An electron in a nanocrystal of cubic symmetry with 36 facets

In nm, the crystal is cut out by x + y ≤ 6 and 2x + y + z ≤ 11, with their images under every permutation and sign change of x, y and z. Bound the lowest eigenvalue λ of the continuum −∇² with hard walls, and the confinement energy 38.1λ/m meV for an effective mass of m = 0.067 electron masses.

Bounds are rounded outwards (lower ones down, upper ones up). Gaps, percentages and energies in meV come from the printed bounds.

facet | copies | corners | area | distance from (0, 0, 0) | copies×area/distance
x + y = 6 | 12 | (3, 3, −2), (1, 5, 0), (3, 3, 2), (5, 1, 0) | 8√2 | 3√2 | 32
2x + y + z = 11 | 24 | (5, 0, 1), (11/2, 0, 0), (5, 1, 0), (3, 3, 2), (11/4, 11/4, 11/4), (3, 2, 3) | 19√6/8 | 11√6/6 | 342/11

The volume is 192 + 209 = 401, and a ball of that volume has a lower level (Faber–Krahn), so λ ≥ 0.4716. A trial state that is constant on scaled copies of the surface gives λ ≤ π²Σ(area/distance)/(3×volume) ≈ π²×63.091/(3×401.00), at most 0.5177.

The section at height z or −z has the area S = 70 − 4z − 2z² for 0 ≤ z ≤ 1, 68 − 4z² for 1 ≤ z ≤ 2, 236/3 − 32z/3 − 4z²/3 for 2 ≤ z ≤ 11/4, −2 + 48z − 12z² for 11/4 ≤ z ≤ 3, 142 − 48z + 4z² for 3 ≤ z ≤ 5 and 242 − 88z + 8z² for 5 ≤ z ≤ 11/2. By Faber–Krahn in the plane it costs at least V = (2.4048255…)²π/S, so the lowest level of −f″ + Vf is a lower bound. With each slab's least V, integrate −f″ + Vf = 0.429f downwards from f(11/2) = 0:

down to z | largest S | V ≥ | −f′/f
5.25 | 0.5000 | 36.3 | 6.62
5 | 2.000 | 9.08 | 3.51
4.75 | 4.250 | 4.27 | 2.43
4.5 | 7.000 | 2.59 | 1.86
4.25 | 10.25 | 1.77 | 1.51
4 | 14.00 | 1.29 | 1.25
3.75 | 18.25 | 0.995 | 1.06
3.5 | 23.00 | 0.789 | 0.912
3.25 | 28.25 | 0.643 | 0.787
3 | 34.00 | 0.534 | 0.680
2.75 | 39.25 | 0.462 | 0.588
2.5 | 43.67 | 0.416 | 0.510
2.25 | 47.92 | 0.379 | 0.441
2 | 52.00 | 0.349 | 0.379
1.75 | 55.75 | 0.325 | 0.322
1.5 | 59.00 | 0.307 | 0.270
1.25 | 61.75 | 0.294 | 0.221
1 | 64.00 | 0.283 | 0.175
0.75 | 65.88 | 0.275 | 0.131
0.5 | 67.50 | 0.269 | 0.088
0.25 | 68.88 | 0.263 | 0.045
0 | 70.00 | 0.259 | 0.0023

With no node and f still growing at the middle, λ ≥ 0.429. Among states even under x → −x, y → −y and z → −z, Liu's Crouzeix–Raviart bound (11610 faces) puts the first two levels above 0.461 and 1.34. Given the second, Lehmann–Goerisch turns each Ritz upper bound into a lower one, here with polynomials on 96 tetrahedra:

degree | functions | lower | upper | gap/upper | time
2 | 142 | 0.4802 | 0.4897 | 1.9% | 30 ms
3 | 462 | 0.48340 | 0.48394 | 0.11% | 60 ms
4 | 1076 | 0.48357 | 0.48373 | 0.033% | 0.1 s
6 | 3570 | 0.483636 | 0.483665 | 0.0060% | 0.7 s

With 0.483636 ≤ λ ≤ 0.483665, the energy is 275.022 to 275.040 meV, of which Faber–Krahn proves 98% and the slices 89%. The lowest level that is odd under x → −x lies in [0.98613, 0.98659], by the same method, so it is 285.73 to 286.01 meV higher.